Proving the ground-state spin of a dimer of corner-sharing t₂g ions with three electrons as the hopping varies

The cluster has six orbitals and three electrons, with model parameters in eV:
- ions A and B: orbitals xz, yz and xy at ε = 0, with xz raised by 1; U = 5, J = 0.8
Each atom has Σ εᵢnᵢ + U Σ nᵢ↑nᵢ↓, plus Kanamori's (U − 5J/2)nᵢnⱼ − 2J Sᵢ·Sⱼ + J(c†ᵢ↑c†ᵢ↓cⱼ↓cⱼ↑ + h.c.) for each pair of its orbitals. The hopping −t Σσ (c†ᵢσ cⱼσ + h.c.) has t = 0.7 for A(xz)–B(xz) and A(yz)–B(yz).

Let H(λ) be this Hamiltonian with every hopping multiplied by λ. E(S) is the finite model's lowest energy with three electrons and total spin S. Which spin is lowest at each point of 1.2 ≤ λ ≤ 2.4?

Lower bounds are rounded down, intervals where the spin is proved are rounded inwards, and those that contain a crossing outwards. Percentages come from the printed intervals.

Values on a grid prove nothing in between, but each E is a minimum of functions linear in λ, and so is concave. It therefore lies above the chord through any two lower bounds, between their points, and below the straight line ⟨H(λ)⟩ of any one trial state, whose slope is that state's hopping energy per unit λ. The lower bounds below come from verified Cholesky factorizations (the numbers of multiplets are 70 for S = 1/2 and 20 for S = 3/2; 0.03 s in all), and the lines from the lowest state at each point, rounded upwards.

λ | E(1/2) ≥ | line above E(1/2) | E(3/2) ≥ | line above E(3/2)
1.2 | 1.9795 | 2.7129 − 0.611λ | 1.7599 | 2.6001 − 0.6999λ
1.8 | 1.3968 | 4.4541 − 1.6984λ | 1.3399 | 2.6001 − 0.6999λ
1.86 | 1.2944 | 4.48 − 1.7126λ | 1.2979 | 2.6001 − 0.6999λ
2.4 | 0.3408 | 4.6895 − 1.8119λ | 0.8430 | 3.8531 − 1.2541λ

The lines above E(1/2) from λ = 1.86 and 2.4 meet at λ ≈ 2.1098, at a height of 0.8668. The rival chord, under E(3/2), is at 1.0875 there and clears both ends too, so S = 1/2 on that whole interval. Between λ = 1.8 and 1.86, the chord under E(1/2) minus the line 2.6001 − 0.6999λ above E(3/2) goes from 0.05652 to −0.003886, which gives S = 3/2 from 1.8 up to 1.85614. Between λ = 1.86 and 1.8, the chord under E(3/2) minus the line 4.48 − 1.7126λ above E(1/2) goes from 0.003336 to −0.05742, which gives S = 1/2 from 1.86 down to 1.85671. The points were chosen one at a time, each near the middle of a long stretch that was still open. Using every interval's chords and the lines from its two ends, they decide this much:

point added | proved | share of the range left open
1.2 and 2.4 | S = 3/2 on (1.2, 1.52); S = 1/2 on (1.93, 2.4) | 34%
1.8 | S = 3/2 on (1.2, 1.853); S = 1/2 on (1.866, 2.4) | 1.1%
1.86 | S = 3/2 on (1.2, 1.85614); S = 1/2 on (1.85671, 2.4) | 0.048%

The quartet and the doublet cross somewhere in 1.85614 ≤ λ ≤ 1.85671. At λ = 1.86 their lines' slopes are −0.6999 and −1.7126, so raising λ favours the doublet.